Saturation field of competing exchange on the star lattice with centred dodecagons, J = (1, −1, 0.8)

Spins 1/2 sit on the infinite star lattice with centred dodecagons. Its 2D cell has seven sites (A, B1 to B6), and B5(1,−1) is B5 shifted by (1,−1) cells. Each cell's 21 bonds form three symmetry classes:
class 1, J₁ = 1: B1–B2, B1–B3, B2–B3, B4–B5, B4–B6, B5–B6 (making triangles)
class 2, J₂ = −1: B1–B5(1,−1), B2–B4, B3–B6(1,0) (making dimers)
class 3, J₃ = 0.8: A–B1(0,1), A–B1(−1,1), A–B2, A–B2(0,1), A–B3, A–B3(−1,1), A–B4, A–B4(0,1), A–B5, A–B5(1,0), A–B6(1,0), A–B6(0,1) (spokes, making a connected net)
H = Σ J Sᵢ·Sⱼ − h Σ Sᶻᵢ counts each bond once, with ħ = 1. Bound h*, the least h at which the fully polarized state is a ground state.

Bounds are rounded outwards (lower ones down, upper ones up), and a tiny safety margin can shift even round values. Gaps come from the printed bounds.

Let p₁, p₂, p₃ average the singlet projector Π = 1/4 − S·S by class, and n average ν = 1/2 − Sᶻ. A cell's energy exceeds the polarized state's by −6p₁ + 3p₂ − 9.6 p₃ + 7hn. Since 0 ≤ Πᵢⱼ ≤ νᵢ + νⱼ, and the antiferromagnetic couplings sum to 9.6 at A and 3.6 at B1, h* ≤ 9.6.

Give a magnon, or one flipped spin, the amplitudes u = 6, −1, −1, −1, −1, −1, −1 on A, B1, B2, B3, B4, B5, B6 in every cell. A bond's Π is then (Δu)²/2, and by class Σ(Δu)² is 0, 0 and 12 × 7² = 588. So h* ≥ (0.8 × 588)/(2 × 42) = 28/5 = 5.6.

A search for compact bound states of two, three or four magnons found none that beats one magnon.

Spread the coefficients of −6p₁ + 3p₂ − 9.6 p₃ + 7hn over a cluster to make an operator W, perhaps with added terms whose weights cancel over equivalent places. If W ≥ 0, then summing its symmetry copies shows that no state lies below the polarized one, so h* ≤ h. Here is one of 12 clusters tried with tuned weights, the best trade-off of bound and simplicity in its size range:
I, a triangle with two of its 13 neighbours: A, B1(0,1), B5(1,0), B2(0,1), B6(1,0)
The table has the best h at which a search by Newton's method certified each, to 0.001, with the number of free weights in brackets.
cluster | sites | equal weights | tuned weights | added pair terms | added three-site terms | gap relative to 5.600 | seconds
I | 5 | 5.601 | 5.601 (2) | 5.601 (4) | 5.601 (5) | 0.018% | 0.4

At h = 5.61, number the sites of I from 1 to 5 and share out these weights evenly:
Π, class 1, total −6: −6 over 2–4, 3–5
Π, class 2, total 3: 3 over 2–3
Π, class 3, total −9.6: −4.8 over 1–2, 1–3; −4.8 over 1–4, 1–5
ν, A sites, total 5.61: 5.61 over 1
ν, B sites, total 33.66: 16.8 over 2, 3; 16.86 over 4, 5
With 1 to 5 flipped spins, W's lowest levels are 0.010, 6.8, 15, 27, 39. Interval Cholesky factorization proves W ≥ 0.010 outside the polarized state, where it vanishes, so h* ≤ 5.61. The table's 5.601 comes from a separate certificate at that h, with equal weights.

The best upper bound is the table's entry for I with equal weights, whose certificate isn't printed. So 5.600 ≤ h* ≤ 5.601. The two sides are only 0.001 apart.